Ground-space overlaps and the gap of a 5-state chain with a matrix-product ground state

On an infinite chain with the states |0⟩, |1⟩, |2⟩, |3⟩, |4⟩, Ω has amplitudes ⋯A(s₁)A(s₂)⋯, where
A(0) = [[1,0,0], [0,−1,0], [−1,0,0]]
A(1) = [[1,0,0], [0,−2,0], [0,0,1]]
A(2) = [[0,0,1], [0,1,0], [0,0,1]]
A(3) = [[0,1,0], [0,0,2], [0,1,0]]
A(4) = [[1,0,−1], [0,1,0], [0,0,1]]
In H = Σhᵢ, each h projects 2 adjacent sites on the kernel of their density matrix in Ω. Bound the bulk gap Δ.

All bounds are rounded outwards (lower ones down, upper ones up). Percentages come from the printed bounds.

The entries of A(s₁)A(s₂) give the 2-site states that occur in Ω:
(1,1): |00⟩ + |01⟩ + |04⟩ + |10⟩ + |11⟩ + |14⟩ − |20⟩ + 2|40⟩ + |41⟩ + |44⟩
(1,2): |03⟩ + |13⟩ + |23⟩ − |30⟩ − 2|31⟩ + |32⟩ + |34⟩
(1,3): |02⟩ − |04⟩ + |12⟩ − |14⟩ + |21⟩ + |22⟩ + |24⟩ + 2|33⟩ − |41⟩ − 2|44⟩
(2,1): −2|30⟩
(2,2): |00⟩ + 2|01⟩ − |02⟩ − |04⟩ + 2|10⟩ + 4|11⟩ − 2|12⟩ − 2|14⟩ − |20⟩ − 2|21⟩ + |22⟩ + |24⟩ + 2|33⟩ − |40⟩ − 2|41⟩ + |42⟩ + |44⟩
(2,3): −2|03⟩ − 4|13⟩ + 2|23⟩ + 2|31⟩ + 2|32⟩ + 2|34⟩ + 2|43⟩
(3,1): −|00⟩ − |01⟩ − |04⟩ − |10⟩ − |20⟩ − |40⟩
(3,2): −|03⟩ + |13⟩ + |23⟩ − |30⟩ − 2|31⟩ + |32⟩ + |34⟩ + |43⟩
(3,3): −|02⟩ + |04⟩ + |11⟩ + |12⟩ + |14⟩ + |21⟩ + |22⟩ + |24⟩ + 2|33⟩ + |41⟩ + |42⟩ + |44⟩
They span 9 of 25 dimensions. Products of length 2 span all 3×3 matrices and 4 sites have exactly 9 zero-energy states. So on any longer stretch those differ only by their end indices, and Ω is the infinite chain's only one.

Lower bounds. Let εₘ be the least nonzero level of m consecutive terms with open ends. Terms more than 1 apart commute, so their products are ≥ 0, and ‖h‖ ≤ 1. Squaring the block and adding its translates, as Knabe did, then gives Δ ≥ (mεₘ − 1)/(m − 1), which no length below makes positive. A semidefinite program also looks for a γ for which H² − γH splits into positive m-term pieces and positive distant products, so Δ ≥ γ.
m | largest matrix | εₘ ≥ | unknowns in the program | γ | seconds
2 | 76 | 0.0771 | 88 | fails (≈ −0.33) | 0.1
3 | 353 | 0.0708 | – | not run | 0.09

The transfer map E(X) = ΣA(s)XA(s)ᵀ is [[3,−1,1,−1,2], [−1,2,1,0,0], [0,0,7,0,4], [−1,0,1,2,0], [1,0,1,0,3]] on X₁₁,X₁₃,X₂₂,X₃₁,X₃₃ and [[−2,0,2,0], [0,−2,0,2], [0,1,0,2], [1,0,2,0]] on X₁₂,X₂₁,X₂₃,X₃₂. From (x − 1)(x − 2)(x − 8)(x² + 4x + 6)(x² − 6)(x² − 6x + 7) = 0 its top eigenvalue is λ = 8, with left eigenvector L = [[6,0,−1], [0,32,0], [−1,0,28]] and right R = [[2,0,1], [0,8,0], [1,0,2]]. The next in modulus is 4.41, so the correlation length is 1.68.

Inner products of n-site ground states are entries of Eⁿ, here block by block:
E²: [[13,−5,10,−5,16], [−5,5,8,1,2], [4,0,53,0,40], [−5,1,8,5,2], [6,−1,11,−1,15]]; [[4,2,−4,4], [2,4,4,−4], [2,−2,4,2], [−2,2,2,4]]
E³: [[65,−23,89,−23,114], [−19,15,59,7,28], [52,−4,415,−4,340], [−19,7,59,15,28], [35,−8,96,−8,101]]; [[−4,−8,16,−4], [−8,−4,−4,16], [−2,8,8,4], [8,−2,4,8]]
They fix δ = ‖G_XY G_YZ − G_XYZ‖, where G projects on the zero-energy states of adjacent stretches X, Y, Z. Following Fannes, Nachtergaele and Werner, cover the chain by blocks XY of m terms, s = |X| = |Z| sites apart. Each is at least εₘ(1 − G), and those projectors add up to an operator with gap at least 1 − 2δ. Averaging over the s placements gives Δ ≥ (s/m)εₘ(1 − 2δ):
2+2+2 sites: δ ≤ 0.613, no bound
Longer blocks need no diagonalization, as H_XYZ ≥ (H_XY + H_YZ)/2 has at least (1 − δ)/2 times the gap of its parts. On 2+2+2 sites δ ≤ 0.613, so ε₅ ≥ 0.0136. On 3+3+3 sites δ ≤ 0.512, so ε₈ ≥ 0.00331. Then 5+4+5 sites have δ ≤ 0.244, so Δ ≥ (5/8)·0.00331·0.512 ≥ 0.00105.
Nachtergaele's martingale method instead sorts an excitation by the leftmost site Z at which it leaves the ground space. If YZ has n sites and m terms, X is infinite and δ√n < 1, then Δ ≥ εₘ(1 − δ√n)²/m:
∞+3+1 sites: δ ≤ 0.311, δ√4 ≤ 0.622, Δ ≥ 0.0708·0.378²/3 ≥ 0.00337

One site has density matrix [[328,497,−278,0,−278], [497,1090,−453,0,−450], [−278,−453,320,0,305], [0,0,0,512,0], [−278,−450,305,0,326]]/2576. A single mode Σₓe^(ikx)(Oₓ − ⟨O⟩)Ω is orthogonal to Ω, so Δ is at most its energy f/S, where f and S are the Fourier sums over all x of ⟨O₀†HOₓ⟩ and of the connected Cₓ = ⟨O₀†Oₓ⟩. Cₓ and S come from unrounded values. The 9 best distinct bounds from the |s⟩⟨t|, with k the best multiple of π/2 or π/3 for each O:
O | ⟨O⟩ | C₀, C₁, C₂ | f | k | S | Δ ≤
|1⟩⟨0| | 71/368 | 0.0901, 0.0160, 0.00383 | 0.121 + 0.0159 cos k | 0 | 0.132 | 1.04
|1⟩⟨2| | −0.176 | 0.0933, 0.0219, 0.00758 | 0.1160 + 0.02417 cos k | 0 | 0.1626 | 0.863
|1⟩⟨3| | 0 | 32/161, −8/161, 0.0232 | 0.203 − 0.0678 cos k | π | 0.333 | 0.814
|1⟩⟨4| | −0.175 | 0.0960, 0.0226, 0.00884 | 0.120 + 0.0216 cos k | 0 | 0.174 | 0.814
|3⟩⟨0| | 0 | 41/322, 19/1288, 79/20608 | 0.09034 + 0.02339 cos k | 0 | 0.1713 | 0.664
|3⟩⟨1| | 0 | 545/1288, −8/161, 0.0232 | 0.2494 − 0.02852 cos k | π | 0.5569 | 0.500
|3⟩⟨2| | 0 | 20/161, 4/161, 1/92 | 0.0794 + 0.0324 cos k | π | 0.0922 | 0.510
|3⟩⟨3| | 32/161 | 0.159, 0.0226, 0.00863 | 0.1502 − 0.02165 cos k | 0 | 0.2299 | 0.560
|3⟩⟨4| | 0 | 163/1288, 59/2576, 0.00733 | 0.08551 + 0.03045 cos k | 0 | 0.1948 | 0.596
Optimizing a plane wave of one tensor that replaces the A's on 1, 2, 3 sites (36, 180, 900 parameters, 6 s) gives Δ ≤ 0.0598, 0.0521, 0.0506 at k = 0.

So 0.00337 ≤ Δ ≤ 0.0506, a width of 93% of the upper bound. Overlapping blocks reach 2.1% of the upper bound, and the martingale method 6.7%.